A moment hierarchy for spins 1/2 on a tube of 6 stacked pentagons

All 30 sites have spin s = 1/2. H = Σ J Sᵢ·Sⱼ over 55 bonds:
J = 1 on 1–6, 2–7, 3–8, 4–9, 5–10, 6–11, 7–12, 8–13, 9–14, 10–15, 11–16, 12–17, 13–18, 14–19, 15–20, 16–21, 17–22, 18–23, 19–24, 20–25, 21–26, 22–27, 23–28, 24–29, 25–30
J = −1 on the path 1–2–…–5, the path 6–7–…–10, the path 11–12–…–15, the path 16–17–…–20, the path 21–22–…–25, the path 26–27–…–30, 1–5, 6–10, 11–15, 16–20, 21–25, 26–30
It has 1.1×10⁹ states and 20 site symmetries. Enclose its ground-state energy E₀.

Bounds are rounded outwards (lower ones down, upper ones up). Gaps and percentages come from the printed bounds.

Luttinger–Tisza. As a matrix, J + diag(μ) ⪰ 0 for μ = 3 on {1…5,26…30} and 4 on {6…25}. Then H + ½Σ μSᵢ² is a sum of squares, and E₀ ≥ −½Σ μ s(s+1) = −½(10×3×0.75 + 20×4×0.75) ≥ −41.250. With s² instead, unentangled states have ⟨H⟩ ≥ −13.750.

Or split H into solvable pieces and their symmetry images, and add up the minima. S(A) sums the spins on the sites A:
  S₆·S(1,11) ≥ −(1/2)×(1 + 1) = −1 [10 images]
  −S₁·S₂ ≥ −(1/2)×(1/2) = −0.25; likewise S₁·S₅, S₂·S₃, S₃·S₄, S₄·S₅, S₂₆·S₂₇, S₂₆·S₃₀, S₂₇·S₂₈, S₂₈·S₂₉ and S₂₉·S₃₀
  −S₆·S₇ ≥ −(1/2)×(1/2) = −0.25; likewise S₆·S₁₀, S₇·S₈, S₈·S₉, S₉·S₁₀, S₂₁·S₂₂, S₂₁·S₂₅, S₂₂·S₂₃, S₂₃·S₂₄ and S₂₄·S₂₅
  −S₁₁·S₁₂ ≥ −(1/2)×(1/2) = −0.25 [10 images]
  S₁₁·S₁₆ ≥ −(1/2)×(1/2 + 1) = −0.75; likewise S₁₂·S₁₇, S₁₃·S₁₈, S₁₄·S₁₉ and S₁₅·S₂₀
So E₀ ≥ −10×1 − 10×0.25 − 10×0.25 − 10×0.25 − 5×0.75 = −21.25. Luttinger–Tisza's optimum would make S₆·S(1,11) ≈ −1.50, below its minimum.

Singlets on 1–6, 2–7, 3–8, 4–9, 5–10, 11–16, 12–17, 13–18, 14–19, 15–20, 21–26, 22–27, 23–28, 24–29, 25–30 give E₀ ≤ −15×0.75 = −11.25.

Matrix-product states of spin 0 keeping 10, 30, 100 and 300 multiplets (11 s) certify E₀ ≤ −16.502, −16.747, −16.758 and −16.758. From below, minimize ⟨H⟩ over moments that obey ⟨O†O⟩ ≥ 0 for O in a growing span of operators, and two commutator conditions that any ground state meets. Quadratics are Sᵢ·Sⱼ, Sᵢ×Sⱼ and the symmetric traceless tensors SᵢᵃSⱼᵇ. Gaps are relative to the best trial energy, −16.758:
  the identity and the 30 spins, which is Luttinger–Tisza with the best μ (33 moments, <0.1 s): E₀ ≥ −41.250, gap 146%
  + quadratics on the 55 bonds (285 moments, 0.2 s): E₀ ≥ −17.465, gap 4.2%
  + quadratics on 155 pairs within distance 2 (1548 moments, 4 s): E₀ ≥ −17.125, gap 2.2%
  + ⟨[H, Sᵢ·Sⱼ×Sₖ]⟩ = 0 on connected sites (1548 moments, 3 s): E₀ ≥ −17.123, gap 2.2%
  + ⟨[O†, [H, O]]⟩ ≥ 0 on bonds (1548 moments, 4 s): E₀ ≥ −17.114, gap 2.1%
So −0.5705 ≤ E₀/30 ≤ −0.5586. Entanglement gains at least −13.75 + 16.758 = 3.008, and the enclosure's width, 0.356, is 12% of that.

The quadratics gain 24.125 in reaching −17.125. That bound falls to −17.139 (under 1% of the gain lost) without Sᵢ·Sⱼ, falls to −17.517 (2% of the gain lost) without Sᵢ×Sⱼ and barely changes without the tensors.

Uncertified mean ⟨Sᵢ·Sⱼ⟩ in the last relaxation (trial state in brackets), for 125 of the 435 pairs:
  distance 1: 0.220 (0.218) on 10 pairs like 1–2, −0.491 (−0.480) on 10 pairs like 1–6, 0.204 (0.203) on 10 pairs like 6–7, −0.363 (−0.352) on 10 pairs like 6–11, 0.215 (0.212) on 10 pairs like 11–12, −0.436 (−0.422) on 5 pairs like 11–16
  distance 2: 0.199 (0.196) on 10 pairs like 1–3
  distance 3: −0.192 (−0.198) on 20 pairs like 1–8
  distance 4: 0.205 (0.189) on 20 pairs like 1–13
  distance 5: −0.206 (−0.198) on 20 pairs like 1–18
The pieces' gap of 27% arises as the trial state's unrounded correlations give S₆·S(1,11) ≈ −0.83 against −1, −S₁·S₂ ≈ −0.22 against −0.25, −S₆·S₇ ≈ −0.20 against −0.25, −S₁₁·S₁₂ ≈ −0.21 against −0.25 and S₁₁·S₁₆ ≈ −0.42 against −0.75.

With ⟨H⟩ at most the trial energy, quadratics and commutators certify that in any ground state ⟨Sᵢ·Sⱼ⟩, averaged over the 10 pairs like 1–2, is in [0.178, 0.237], out of [−0.75, 0.25]. Likewise S(S+1) ≤ 15.3, so the total spin is at most 3. As no loop is frustrated, Lieb–Mattis does better, and gives exactly 0.